A one-particle bond with moving nuclei: masses 30, 6 and 1 and charges 1/2, 1/2 and −1

In the 3D continuum (ħ = 1), three particles with masses 30, 6 and 1 and charges 1/2, 1/2 and −1 have
H = p₁²/60 + p₂²/12 + p₃²/2 + 1/(4r₁₂) − 1/(2r₁₃) − 1/(2r₂₃).
E is the bottom of the spectrum at zero total momentum.

Final and intermediate bounds are rounded outwards (lower ones down, upper ones up) unless uncertified, with their coefficients and those of P rounded in the safe direction. Gaps come from the printed bounds.

1. Trial states. Any state's mean energy bounds E from above. With R = r₁₂, take ψ² = Rⁿ exp(−r₁₃ − r₂₃ − (b − 1)R). Integrating out particle 3 leaves R the weight (3 + 3R + R²)Rⁿ⁺²e^(−bR), and a factor 1/r₁₃ replaces the bracket by 3 + 3R. Below, the integrals are in units of n!/bⁿ⁺¹. By parts, ψ = e^(−F) has ⟨pᵢ²⟩ = ⟨∇ᵢ²F⟩/2. With ⟨1/r₂₃⟩ = ⟨1/r₁₃⟩, that gives ⟨p₃²⟩ = ⟨1/r₁₃⟩ and ⟨p₁²⟩ = ⟨p₂²⟩ = ⟨2/r₁₃ + 2(b − 1)/R − n/R²⟩/4. The kinetic energy is T = 0.55⟨1/r₁₃⟩ + (2(b − 1)⟨1/R⟩ − n⟨1/R²⟩)/40, and the net attraction is V = ⟨1/r₁₃⟩ − (1/4)⟨1/R⟩. The best dilation gives −V²/(4T). A scan up to n = 24 suggests the last of these:
n = 0, b = 1.5: the norm is 6/1.5² + 18/1.5³ + 24/1.5⁴ ≈ 12.74074, and ⟨1/r₁₃⟩ ≈ (6/1.5² + 18/1.5³)/12.74074 ≈ 0.62791 and ⟨1/R⟩ ≈ (3/1.5 + 6/1.5² + 6/1.5³)/12.74074 ≈ 0.50581.
So T ≤ 0.35800, V ≥ 0.50145 and E ≤ −0.50145²/(4·0.35800) ≤ −0.17559.
n = 1, b = 2: the norm is 18/2² + 72/2³ + 120/2⁴ = 21, and ⟨1/r₁₃⟩ ≈ (18/2² + 72/2³)/21 ≈ 0.642857, ⟨1/R⟩ ≈ (6/2 + 18/2² + 24/2³)/21 ≈ 0.5 and ⟨1/R²⟩ ≈ (3 + 6/2 + 6/2²)/21 ≈ 0.357143.
So T ≤ 0.36965, V ≥ 0.51785 and E ≤ −0.51785²/(4·0.36965) ≤ −0.18136.
n = 3, b = 3: the norm is 60/3² + 360/3³ + 840/3⁴ ≈ 30.37037, and ⟨1/r₁₃⟩ ≈ (60/3² + 360/3³)/30.37037 ≈ 0.658537, ⟨1/R⟩ ≈ (12/3 + 60/3² + 120/3³)/30.37037 ≈ 0.497561 and ⟨1/R²⟩ ≈ (3 + 12/3 + 20/3²)/30.37037 ≈ 0.303659.
So T ≤ 0.38918, V ≥ 0.53414 and E ≤ −0.53414²/(4·0.38918) ≤ −0.18327.

2. Fixed nuclei, from below. Dropping p₁² and p₂² can only lower E (Brattsev and Epstein). With r₁ and r₂ for r₁₃ and r₂₃, in units of length 2, E is at least 1/4 times the least value of ε + 0.5/R, where ε is the lowest level of h = −∇²/2 − 1/r₁ − 1/r₂ with centres R apart. Put ξ = (r₁ + r₂)/R, η = (r₂ − r₁)/R, x = η² and ψ = (ξ + c)^σ·e^(−pξ)P(x), with σ = 2R/(2p) − 1. Then hψ/ψ + 2p²/R² = (GP/P − f)/(2r₁r₂), where y = 1/(ξ + c),
f = σ[2pc + σ + 1 − 2(p(c² − 1) + cσ)y + (σ − 1)(c² − 1)y²] and GP = (1 − x)(p²P − 2P′ − 4xP″) + 4xP′.
By Barta's inequality, P > 0 and GP ≥ P·max f prove that h is at least −2p²/R². P comes from the power series, and a polynomial is nonnegative on [0, 1] if its coefficients' running sums are.
R = 0.88, p = 0.768: σ = 1.76/1.536 − 1 ≈ 0.14583, and c = 0.93 gives f ≤ 0.3755 − 0.0092y + 0.0169y² ≤ 0.3755 for 0 < y ≤ 1/1.93. P = 1 + 0.107x has GP − 0.3755P = 0.000324 + 0.075108668x − 0.063111168x² ≥ 0. So R²ε ≥ −1.179648.
R = 1.3, p = 1.07: σ = 2.6/2.14 − 1 ≈ 0.21495, and c = 0.9 gives f ≤ 0.676 + 0.005y + 0.033y² ≤ 0.688 for 0 < y ≤ 1/1.9. P = 1 + 0.22x has GP − 0.688P = 0.0169 + 0.275618x − 0.251878x² ≥ 0. So R²ε ≥ −2.2898.
R = 2.6, p = 1.83: σ = 5.2/3.66 − 1 ≈ 0.42077, and c = 0.9 gives f ≤ 1.984 − 0.026y + 0.047y² ≤ 1.984 for 0 < y ≤ 1/1.9. P = 1 + 0.68x + 0.13x² has GP − 1.984P = 0.0049 + 0.099232x + 0.500185x² − 0.435357x³ ≥ 0. So R²ε ≥ −6.6978.

3. Between those distances. R²ε is concave, since in units of R the operator R²h is linear in R. So it lies above its chords, and for U = ε + 0.5/R:
R ≤ 0.50: the united atom gives R²ε ≥ −2R², and U ≥ −1.
0.50 to 0.88: R²ε ≥ 0.394 − 1.789R, so U ≥ 0.394/R² − 1.289/R ≥ −1.055, with the minimum at R ≈ 0.611.
0.88 to 1.3: R²ε ≥ 1.147 − 2.644R, so U ≥ 1.147/R² − 2.144/R ≥ −1.002, with the minimum at R ≈ 1.07.
1.3 to 2.6: R²ε ≥ 2.118 − 3.391R, so U ≥ 2.118/R² − 2.891/R ≥ −0.987, with the minimum at R ≈ 1.47.
R ≥ 2.6: ε rises with R (Lieb and Simon), so U ≥ −6.6978/2.6² ≥ −0.991.
So E ≥ −(1/4)·1.055 = −0.26375.

Result: −0.26375 ≤ E ≤ −0.18327. The gap is 43.9% of the trial state's total binding, 0.18327. The continuum starts with the atom of particles 1 and 3, at −(30/31)·(1/2)²/2 = −15/124. So the system is bound by at least 0.06230, against 0.05462 from n = 0. The exact fixed-nucleus curve, which guided each R and p, would give −0.238 as the lower bound (uncertified).

Second case. Three particles with masses 30, 6 and 1 and charges 2/3, 2/3 and −1 have
H = p₁²/60 + p₂²/12 + p₃²/2 + 4/(9r₁₂) − 2/(3r₁₃) − 2/(3r₂₃).

1. Trial states. The kinetic energy is T = 0.55⟨1/r₁₃⟩ + (2(b − 1)⟨1/R⟩ − n⟨1/R²⟩)/40, and the net attraction is V = (4/3)⟨1/r₁₃⟩ − (4/9)⟨1/R⟩. The best dilation gives −V²/(4T). A scan up to n = 24 suggests the last of these:
n = 0, b = 1.3: the norm is 6/1.3² + 18/1.3³ + 24/1.3⁴ ≈ 20.14635, and ⟨1/r₁₃⟩ ≈ (6/1.3² + 18/1.3³)/20.14635 ≈ 0.582899 and ⟨1/R⟩ ≈ (3/1.3 + 6/1.3² + 6/1.3³)/20.14635 ≈ 0.426330.
So T ≤ 0.32699, V ≥ 0.58771 and E ≤ −0.58771²/(4·0.32699) ≤ −0.2640.
n = 1, b = 1.8: the norm is 18/1.8² + 72/1.8³ + 120/1.8⁴ ≈ 29.33242, and ⟨1/r₁₃⟩ ≈ (18/1.8² + 72/1.8³)/29.33242 ≈ 0.610288, ⟨1/R⟩ ≈ (6/1.8 + 18/1.8² + 24/1.8³)/29.33242 ≈ 0.443336 and ⟨1/R²⟩ ≈ (3 + 6/1.8 + 6/1.8²)/29.33242 ≈ 0.279049.
So T ≤ 0.34642, V ≥ 0.61667 and E ≤ −0.61667²/(4·0.34642) ≤ −0.2744.
n = 3, b = 2.6: the norm is 60/2.6² + 360/2.6³ + 840/2.6⁴ ≈ 47.7399, and ⟨1/r₁₃⟩ ≈ (60/2.6² + 360/2.6³)/47.7399 ≈ 0.61496, ⟨1/R⟩ ≈ (12/2.6 + 60/2.6² + 120/2.6³)/47.7399 ≈ 0.42561 and ⟨1/R²⟩ ≈ (3 + 12/2.6 + 20/2.6²)/47.7399 ≈ 0.22149.
So T ≤ 0.35567, V ≥ 0.63078 and E ≤ −0.63078²/(4·0.35567) ≤ −0.2796.

2. Fixed nuclei, from below. With r₁ and r₂ for r₁₃ and r₂₃, in units of length 3/2, and since 2/3 > 0.666, E is at least 4/9 times the least value of ε + 0.666/R, where ε is the lowest level of h = −∇²/2 − 1/r₁ − 1/r₂ with centres R apart.
R = 0.94, p = 0.813: σ = 1.88/1.626 − 1 ≈ 0.15621, and c = 0.93 gives f ≤ 0.4169 − 0.0110y + 0.0179y² ≤ 0.4169 for 0 < y ≤ 1/1.93. P = 1 + 0.12x has GP − 0.4169P = 0.004069 + 0.08831928x − 0.07931628x² ≥ 0. So R²ε ≥ −1.321938.
R = 1.9, p = 1.43: σ = 3.8/2.86 − 1 ≈ 0.32867, and c = 0.9 gives f ≤ 1.283 − 0.015y + 0.042y² ≤ 1.287 for 0 < y ≤ 1/1.9. P = 1 + 0.378x + 0.042x² has GP − 1.287P = 0.0019 + 0.0055862x + 0.0988596x² − 0.0858858x³ ≥ 0. So R²ε ≥ −4.0898.
R = 3.3, p = 2.2: σ = 6.6/4.4 − 1 = 0.5, and c = 0.9 gives f ≤ 2.73 − 0.032y + 0.048y² ≤ 2.73 for 0 < y ≤ 1/1.9. P = 1 + 1.05x + 0.3x² has GP − 2.73P = 0.01 + 0.0755x + 1.551x² − 1.452x³ ≥ 0. So R²ε ≥ −9.68.

3. Between those distances. R²ε is concave, since in units of R the operator R²h is linear in R. So it lies above its chords, and for U = ε + 0.666/R:
R ≤ 0.58: the united atom gives R²ε ≥ −2R², and U ≥ −0.852.
0.58 to 0.94: R²ε ≥ 0.373 − 1.804R, so U ≥ 0.373/R² − 1.138/R ≥ −0.868, with the minimum at R ≈ 0.656.
0.94 to 1.9: R²ε ≥ 1.389 − 2.884R, so U ≥ 1.389/R² − 2.218/R ≥ −0.886, with the minimum at R ≈ 1.25.
1.9 to 3.3: R²ε ≥ 3.496 − 3.993R, so U ≥ 3.496/R² − 3.327/R ≥ −0.792, with the minimum at R ≈ 2.10.
R ≥ 3.3: ε rises with R (Lieb and Simon), so U ≥ −9.68/3.3² ≥ −0.889.
So E ≥ −(4/9)·0.889 = −889/2250 ≥ −0.3952.

Result: −0.3952 ≤ E ≤ −0.2796. The gap is 41.3% of the trial state's total binding, 0.2796. The continuum starts with the atom of particles 1 and 3, at −(30/31)·(2/3)²/2 = −20/93. So the system is bound by at least 0.0645, against 0.0489 from n = 0. The exact fixed-nucleus curve would give −0.360 as the lower bound (uncertified).